N-representability conditions along a potential curve: starting from 8 electrons in 6 orbitals of CoF at 1.74 Å

We compare three geometries.
A. CoF, with its nuclei 1.74 Å apart along z.
B. CoF, with its nuclei 2.45 Å apart along z.
C. CoF, with its nuclei 3.55 Å apart along z.

We keep 8 electrons in 6 localized ROHF/def2-TZVP orbitals of the triplet, and freeze the other 28. Filled in the mean field: 1 = dyz(Co), 2 = dxy(Co), 3 = d(Co). Half filled: 4 = d′(Co), 5 = dxz(Co). Empty: 6 = s(Co).

H = Σ h_pq E_pq + ½ Σ (pq|rs)(E_pq E_rs − δ_qr E_ps), where E_pq = a_p†a_q + b_p†b_q, and a and b annihilate up and down electrons. Our bounds are for this finite model, defined by these rounded integrals, with h_pq = h_qp, (pq|rs) = (qp|rs) = (rs|pq) and all others zero. Repulsion integrals under 3 were replaced by their mean field. All energies are in millihartree. H leaves out the nuclear repulsion and the frozen electrons' energy, which change with the geometry, so only the gaps can be compared between geometries. Each integral is given at A/B/C.
h11 = −6238/−6323/−6413, h22 = −6215/−6311/−6406, h33 = −6030/−6302/−6411, h44 = −6219/−6398/−6495, h55 = −6310/−6411/−6498, h66 = −2945/−2834/−2909, h34 = 107/3/0, h36 = −728/−225/−66, h46 = −384/−106/−27
(11|11) = 906/901/903, (11|22) = 833/831/833, (11|33) = 803/827/833, (11|44) = 858/867/868, (11|55) = 849/846/847, (11|66) = 391/361/360, (22|22) = 896/896/900, (22|33) = 808/831/834, (22|44) = 849/860/865, (22|55) = 845/844/846, (22|66) = 387/360/360, (33|33) = 842/895/902, (33|44) = 795/830/836, (33|55) = 848/874/878, (33|66) = 385/360/360, (44|44) = 902/926/930, (44|55) = 837/847/849, (44|66) = 388/362/361, (55|55) = 933/931/931, (55|66) = 393/362/361, (66|66) = 292/277/276
(12|12) = 34/34/34, (13|13) = 33/35/34, (14|14) = 23/23/24, (15|15) = 35/35/35, (16|16) = 9/8/8, (23|23) = 32/33/34, (24|24) = 25/26/25, (25|25) = 35/35/35, (26|26) = 9/8/8, (34|34) = 37/39/40, (35|35) = 19/19/19, (36|36) = 31/10/8, (45|45) = 40/41/41, (46|46) = 16/8/7, (56|56) = 8/7/7
(11|34) = 0/17/18, (11|36) = 108/35/12, (11|46) = 62/16/4, (22|34) = −32/−19/−18, (22|36) = 100/29/7, (22|46) = 52/14/3, (33|34) = −16/0/0, (33|36) = 109/35/10, (33|46) = 53/17/6, (44|34) = −15/0/0, (44|36) = 102/32/10, (44|46) = 61/16/3, (55|34) = −11/3/0, (55|36) = 115/35/10, (55|46) = 59/17/6, (66|36) = 26/6/0, (66|46) = 14/3/0
(12|45) = 18/18/18, (12|56) = 4/0/0, (13|14) = −8/−8/−9, (13|16) = 7/4/3, (13|25) = 15/16/16, (14|25) = −8/−8/−9, (15|23) = −15/−15/−15, (15|24) = −10/−10/−9, (15|26) = −3/0/0, (16|25) = 5/3/0, (23|24) = 9/10/9, (23|26) = 5/0/0, (24|26) = 3/0/0, (34|36) = 3/3/3, (34|46) = 6/3/0, (35|45) = −3/0/0, (36|46) = 12/0/0, (45|56) = 5/3/0

We want one set of conditions that bounds the energy E of the lowest triplet well at all three geometries. Which are needed where? The variational 2-RDM (two-electron reduced density matrix) lower bound, or bootstrap, is a semidefinite program. Its unknowns are the one- and two-body moments (expectation values), and it minimizes ⟨H⟩ under conditions that the true state meets. The moments that it finds, the minimizer, need not be those of any state. They can be taken real, and averaged over spin rotations and the changes of orbitals' signs that leave H unchanged. For an open shell, averaging over rotations makes the program smaller but the bound weaker. We start with the sum rules ⟨N⟩ = 8, ⟨E_pq N⟩ = 8⟨E_pq⟩ and ⟨S²⟩ = 2, and with ⟨O†O⟩ ≥ 0 for every O that removes two electrons (the P condition), adds two (Q) or moves one (G). At each step we try further conditions, going on to larger ones, up to a limit, if none gains much. We shortlist them by their results, and from that list keep the cheapest that lowers the largest gap at least three quarters as much as the best.

For orbital 1, say, α1 = a1†a1, β1 = b1†b1, α1′ = 1 − α1, n1 = E11, m1 = 2 − n1, q1 = n1 − 1, S1 is its spin, and z1, s1 and d1 project on zero, single and double occupation. Numbers are computed in floating point unless they are called proved. Proved bounds are rounded outwards. Unproved energies and gains can be off by 1 in their last digit, as we round them so that they add up. Working uses the printed numbers, an expectation value given without working uses the unrounded moments, and a 0 may be a small number rounded.

The upper bounds come from trial states. Their main configurations are given as the number of electrons in each orbital, with their weights rounded down.
At A, the lowest triplet eigenvector is at −26565.158, with 222110 98.6%, 221111 0.48%, 112121 0.32%, 220112 0.28%, 221012 0.06%, 112220 0.05%.
At B, the lowest triplet eigenvector is at −27366.770, with 222110 97.3%, 112220 2.0%, 221210 0.46%, 112121 0.04%, 221111 0.04%.
At C, the lowest triplet eigenvector is at −28042.304, with 222110 99.9%.

Step 1. P, Q and G leave gaps of 2.956, 0.338 and 0.136.

We look at A. We show a few of the moments, rounded, in units of 10⁻⁴. We mostly pick ones that differ a lot from the trial state's, or that a test below depends on.
moment | meaning | trial state | minimizer
q4 | excess electrons in d′(Co) | 4 | 608
s4 | d′(Co) singly occupied | 9983 | 9392
z3 | d(Co) empty | 30 | 89
m1n6 | holes in dyz(Co) times electrons in s(Co) | 39 | 370
m3n6 | holes in d(Co) times electrons in s(Co) | 180 | 619
S1·S3 | spin correlation of dyz(Co) and d(Co) | 0 | 80
E63 | an electron from d(Co) to s(Co) | −578 | −1168
Against the trial state, the minimizer changes the terms of H that move no electrons by +9.06. Among the others, it saves most on moving an electron from d(Co) to s(Co) (−2.87), then a pair from d(Co) to s(Co) (−2.23), then two electrons from dyz(Co) and dxy(Co) to dxz(Co) and s(Co) (−1.86).

To find the numbered tests, we scan thousands of simple inequalities at the minimizer, and pick a few that it breaks, favouring short ones with a large estimated gain.

(1) The spin of dyz(Co) can couple to d(Co) only while that holds one electron, and S1·S3 is −¾ in a singlet and ¼ in a triplet. So S1·S3 ≤ ¼ s3.
⟨¼ s3 − S1·S3⟩ = ¼(252) − 80 = −17, which is impossible. The trial state gives 15.1. Mixing in 17/32.1 ≈ 53% of the trial state would repair it, so alone it can close at most that much of the gap.

Erdahl's T1 condition is ⟨O†O + OO†⟩ ≥ 0 for any sum O of products of three annihilators. The three-body terms cancel.
(2) This tests the amplitude for moving an electron from d(Co) to d′(Co) with the T1 operators u = a1a3a6, v = a1a4a6 and w = a2a5a6, writing (u,v) for ⟨u†v + vu†⟩.
(u,u) = ⟨α1α3α6 + α1′α3′α6′⟩ = ⟨α6 + α1′α3′ − α1′α6 − α3′α6⟩ = 251 + 107 − 133 − 182 = 43
(v,v) = ⟨α1α4α6 + α1′α4′α6′⟩ = ⟨α1′ − α1′α4 − α1′α6 + α4α6⟩ = 222 − 205 − 133 + 131 = 15
(w,w) = ⟨α2α5α6 + α2′α5′α6′⟩ = ⟨α2′ − α2′α5 − α2′α6 + α5α6⟩ = 327 − 229 − 107 + 211 = 202
(u,v) = ⟨−a4†a3α1′ + a4†a3α6⟩ = −1 + (−49) = −50
(u,w) = ⟨a2†a5†a3a1⟩ = −67
(v,w) = ⟨a2†a5†a4a1⟩ = −28
For O = 2u + 2v + w, (O,O) = 4(43) + 4(15) + 202 + 8(−50) + 4(−67) + 4(−28) = −346, which is impossible. The trial state gives 99. So alone it can close at most 346/445 ≈ 78% of the gap.

We look at B.
moment | meaning | trial state | minimizer
n6 | electrons in s(Co) | 17 | 56
m1q4 | holes in dyz(Co) times excess electrons in d′(Co) | 205 | 242
S1·S6 | spin correlation of dyz(Co) and s(Co) | −3 | −24
E43 | an electron from d(Co) to d′(Co) | −677 | −634
E12E54 | electrons from dxy(Co) to dyz(Co) and from d′(Co) to dxz(Co) | 0 | −54
Against the trial state, the minimizer changes the terms of H that move no electrons by +0.82. Among the others, it saves most on moving two electrons from dxy(Co) and d′(Co) to dyz(Co) and dxz(Co) (−0.28), then an electron from d(Co) to d′(Co) (−0.22), then an electron from d(Co) to s(Co) (−0.22).

(3) X = β4 + β6 − β1′ − α6 takes integer values, so X(X − 1) ≥ 0.
⟨½X(X − 1)⟩ = ⟨β1′ + α6 − β1′β4 + β1′α6 − β1′β6 − β4α6 + β4β6 − α6β6⟩ = 123 + 28 − 122 + 2 − 18 − 26 + 16 − 8 = −5, which is impossible. The trial state gives 2.5. So alone it can close at most 5/7.5 ≈ 67% of the gap.

We look at C. The unit is now 10⁻⁵.
moment | meaning | trial state | minimizer
q5 | excess electrons in dxz(Co) | 1 | 141
s5 | dxz(Co) singly occupied | 99999 | 99859
z3 | d(Co) empty | 24 | 89
S3·S4 | spin correlation of d(Co) and d′(Co) | 1 | 39
E43E63 | electrons from d(Co) to d′(Co) and from d(Co) to s(Co) | −1197 | −2733
Against the trial state, the minimizer changes the terms of H that move no electrons by +0.192. Among the others, it saves most on moving two electrons from d(Co) to d′(Co) and s(Co) (−0.092), then a pair from dyz(Co) to s(Co) (−0.065), then a pair from dxy(Co) to s(Co) (−0.064).

(4) The spin of d′(Co) can couple to d(Co) only while that holds one electron. So S3·S4 ≤ ¼ s3.
⟨¼ s3 − S3·S4⟩ = ¼(30) − 39 = −31.5, which is impossible. The trial state gives 1.1.

T2 is like T1, but for products of a creator followed by two annihilators. T2′ extends T2 by letting each of its two squares add its own single annihilators, on any of the same orbitals, to O. Braces limit O to some orbitals. Three sets in braces give the orbitals for each of O's three factors. We can ask that a few orbitals have a positive reduced density matrix, with only the electron numbers and spins that the other orbitals can complete. Its higher moments are new unknowns, shared with any other condition on those orbitals.
A condition's cost is its number of Lagrange multipliers: one for an equation or inequality, and r(r + 1)/2 for each spin block with r rows, which makes 2034 for P, Q and G. Its gain is the rise in the bound when we add it and solve again.
To search for good orbitals for a type of condition, we estimate the gains of many choices at one geometry, solve with up to three of the most promising, and list the best at that geometry. Other candidates may just take the orbitals of a numbered test. In all we solve with 22 conditions, and list 12.
condition | cost | gain at A | gain at B | gain at C | largest gap
(1) alone | 1 | 0.023 | 0.000 | 0.001 | 2.933
(2) alone | 1 | 0.187 | 0.008 | 0.000 | 2.769
(3) alone | 1 | 0.002 | 0.003 | 0.000 | 2.954
(4) alone | 1 | 0.000 | 0.000 | 0.004 | 2.956
density matrix of {1,3} | 14 | 0.023 | 0.000 | 0.001 | 2.933
density matrix of {3,4} | 14 | 0.009 | 0.000 | 0.004 | 2.947
T1 on {1}{3,4}{3,6} | 34 | 0.350 | 0.010 | 0.012 | 2.606
T1 on {1,3,6} | 37 | 0.115 | 0.007 | 0.004 | 2.841
density matrix of {3,5,6} | 77 | 0.529 | 0.024 | 0.012 | 2.427
T2′ on {3,4} | 81 | 0.000 | 0.000 | 0.004 | 2.956
T2 on {3,4,6}†{1}{3,4,6} | 216 | 0.178 | 0.003 | 0.001 | 2.778
T2 on {2,5}†{4,6}{1,3,4,6} | 355 | 0.046 | 0.009 | 0.000 | 2.910
We keep the density matrix of {3,5,6}, and the gaps become 2.427, 0.314 and 0.124.

Step 2. The largest gap is at A. The unit is now 10⁻⁴.
moment | meaning | trial state | minimizer
q4 | excess electrons in d′(Co) | 4 | 573
s4 | d′(Co) singly occupied | 9983 | 9426
m1n6 | holes in dyz(Co) times electrons in s(Co) | 39 | 312
m1q4 | holes in dyz(Co) times excess electrons in d′(Co) | 5 | 413
E63 | an electron from d(Co) to s(Co) | −578 | −1021

(5) This tests the amplitude for moving an electron from d(Co) to d′(Co) with the T1 operators u = a1a4a6, v = a1a3a6 and w = a2a5a6.
(u,u) = ⟨α1α4α6 + α1′α4′α6′⟩ = ⟨α1′ − α1′α4 − α1′α6 + α4α6⟩ = 210 − 208 − 117 + 119 = 4
(v,v) = ⟨α1α3α6 + α1′α3′α6′⟩ = ⟨α6 + α1′α3′ − α1′α6 − α3′α6⟩ = 230 + 90 − 117 − 150 = 53
(w,w) = ⟨α2α5α6 + α2′α5′α6′⟩ = ⟨α2′ − α2′α5 − α2′α6 + α5α6⟩ = 300 − 232 − 95 + 182 = 155
(u,v) = ⟨−a4†a3α1′ + a4†a3α6⟩ = −(−5) + (−44) = −39
(u,w) = ⟨a2†a5†a4a1⟩ = −6
(v,w) = ⟨a2†a5†a3a1⟩ = −73
For O = 3u + 2v + w, (O,O) = 9(4) + 4(53) + 155 + 12(−39) + 6(−6) + 4(−73) = −393, which is impossible. The trial state gives 157. So alone it can close at most 393/550 ≈ 71% of the gap.

(6) X = α4 + β4 + β6 − α1′ − β1′ − 1 takes integer values, so X(X − 1) ≥ 0.
⟨½X(X − 1)⟩ = ⟨1 + 2 α1′ + 2 β1′ − α4 − β4 − β6 + α1′β1′ − α1′α4 − β1′α4 − α1′β4 − β1′β4 − α1′β6 − β1′β6 + α4β4 + α4β6 + β4β6⟩ = 10000 + 2(210) + 2(210) − 5286 − 5286 − 230 + 2 − 208 − 209 − 209 − 208 − 39 − 117 + 573 + 190 + 119 = −68, which is impossible. The trial state gives 18.8.

We solve with 23 conditions, and list 10. From a long list like this one we also drop some at random, but never the best of all at that geometry.
condition | cost | gain at A | gain at B | gain at C | largest gap
(5) alone | 1 | 0.098 | 0.006 | 0.000 | 2.329
T2 on {1,2} | 39 | 0.000 | 0.000 | 0.000 | 2.427
density matrix of {1,4,6} | 77 | 0.221 | 0.022 | 0.011 | 2.206
density matrix of {3,4,6} | 77 | 0.441 | 0.016 | 0.026 | 1.986
T1 on {6}{1,2}{3,4,5} | 99 | 0.111 | 0.008 | 0.007 | 2.316
density matrices of {1,2,3}, {1,3,4}, {1,3,6} and {3,4,6} | 308 | 0.622 | 0.034 | 0.035 | 1.805
T2 on {1,5}†{3,6}{2,3,4} | 308 | 0.098 | 0.001 | 0.000 | 2.329
density matrix of {3,4,5,6} | 426 | 1.013 | 0.128 | 0.058 | 1.414
T2 on {1,2,3,5}†{6}{1,2,3,4,6} | 802 | 0.117 | 0.001 | 0.000 | 2.310
T1 on {1,2,3,4,6} | 875 | 0.234 | 0.012 | 0.018 | 2.193
We keep the density matrix of {3,4,5,6}, and the gaps become 1.414, 0.186 and 0.066.

Step 3. The largest gap is at A.
moment | meaning | trial state | minimizer
q4 | excess electrons in d′(Co) | 4 | 523
s4 | d′(Co) singly occupied | 9983 | 9459
m2n6 | holes in dxy(Co) times electrons in s(Co) | 42 | 229
m3n6 | holes in d(Co) times electrons in s(Co) | 180 | 401
E61E52 | electrons from dyz(Co) to s(Co) and from dxy(Co) to dxz(Co) | −737 | −1743

(7) X = m2 + m3 − n6, or 4 less the electrons in dxy(Co), d(Co) and s(Co), takes integer values, so X² ≥ X.
⟨X⟩ = ⟨m2 + m3 − n6⟩ = 537 + 309 − 382 = 464
⟨X²⟩ = ⟨m2 + m3 + n6 + 2 z2 + 2 z3 + 2 d6 + 2 m2m3 − 2 m2n6 − 2 m3n6⟩ = 537 + 309 + 382 + 2(6) + 2(44) + 2(63) + 2(106) − 2(229) − 2(401) = 406
⟨½X(X − 1)⟩ = ½(406) − ½(464) = −29, which is impossible. The trial state gives 9.2. So alone it can close at most 29/38.2 ≈ 76% of the gap.

Doublet or quartet limits O to that spin.
We solve with 14 conditions, and list 8.
condition | cost | gain at A | gain at B | gain at C | largest gap
(7) alone | 1 | 0.025 | 0.001 | 0.000 | 1.389
density matrix of {2,3,6} | 77 | 0.088 | 0.003 | 0.002 | 1.326
T2 on {1,5}†{3,6}{2,4,6} | 308 | 0.113 | 0.000 | 0.001 | 1.301
density matrix of {1,3,4,6} | 426 | 0.290 | 0.038 | 0.010 | 1.124
T2′ on {1,3,6} | 606 | 0.015 | 0.000 | 0.000 | 1.399
density matrices of {1,2,3,5} and {1,3,4,6} | 852 | 0.516 | 0.074 | 0.033 | 0.898
T1 on {1,2,3,4,6} | 875 | 0.100 | 0.006 | 0.004 | 1.314
quartet T2 on {1,2,3,4,5,6}†{1,3,5,6}{2,3,5,6} | 1830 | 0.001 | 0.000 | 0.000 | 1.413
We keep the density matrices of {1,2,3,5} and {1,3,4,6}, and the gaps become 0.898, 0.112 and 0.033.

In one more step we find no promising test that differs much from the earlier ones. We solve with 11 conditions, but the one that we would keep lowers the largest gap by only 11%. We stop without it.

The non-parallelity error, the largest gap less the smallest, has gone from 2.820 to 0.865. For comparison, P, Q and G would leave 2.402, 0.315 and 0.115 with all of T1 at a cost of 2695, or 0.490, 0.153 and 0.065 with all of T2′ at a cost of 30201.

For the member of the multiplet with Sz = S, which S₊ annihilates, instead of the average over rotations, P, Q and G alone would cost 5772 and leave an energy gap of 1.305 at A, 0.129 at B and 0.060 at C.

For the conditions that we kept, the Lagrange multipliers write H as a constant plus terms with nonnegative expectation values (a sum-of-squares certificate, too long to print). Rounding them and the trial states, checking in exact arithmetic and rounding the result outwards proves −26566.056 ≤ E(A) ≤ −26565.157, −27366.882 ≤ E(B) ≤ −27366.769 and −28042.337 ≤ E(C) ≤ −28042.303.
Evaluating the certificate in the trial state shows where the remaining gap at A is, rounded so as to add up: 0.016 in P, 0.257 in Q, 0.381 in G, 0.003 in the density matrix of {3,5,6}, 0.057 in the density matrix of {3,4,5,6} and 0.184 in the density matrices of {1,2,3,5} and {1,3,4,6}.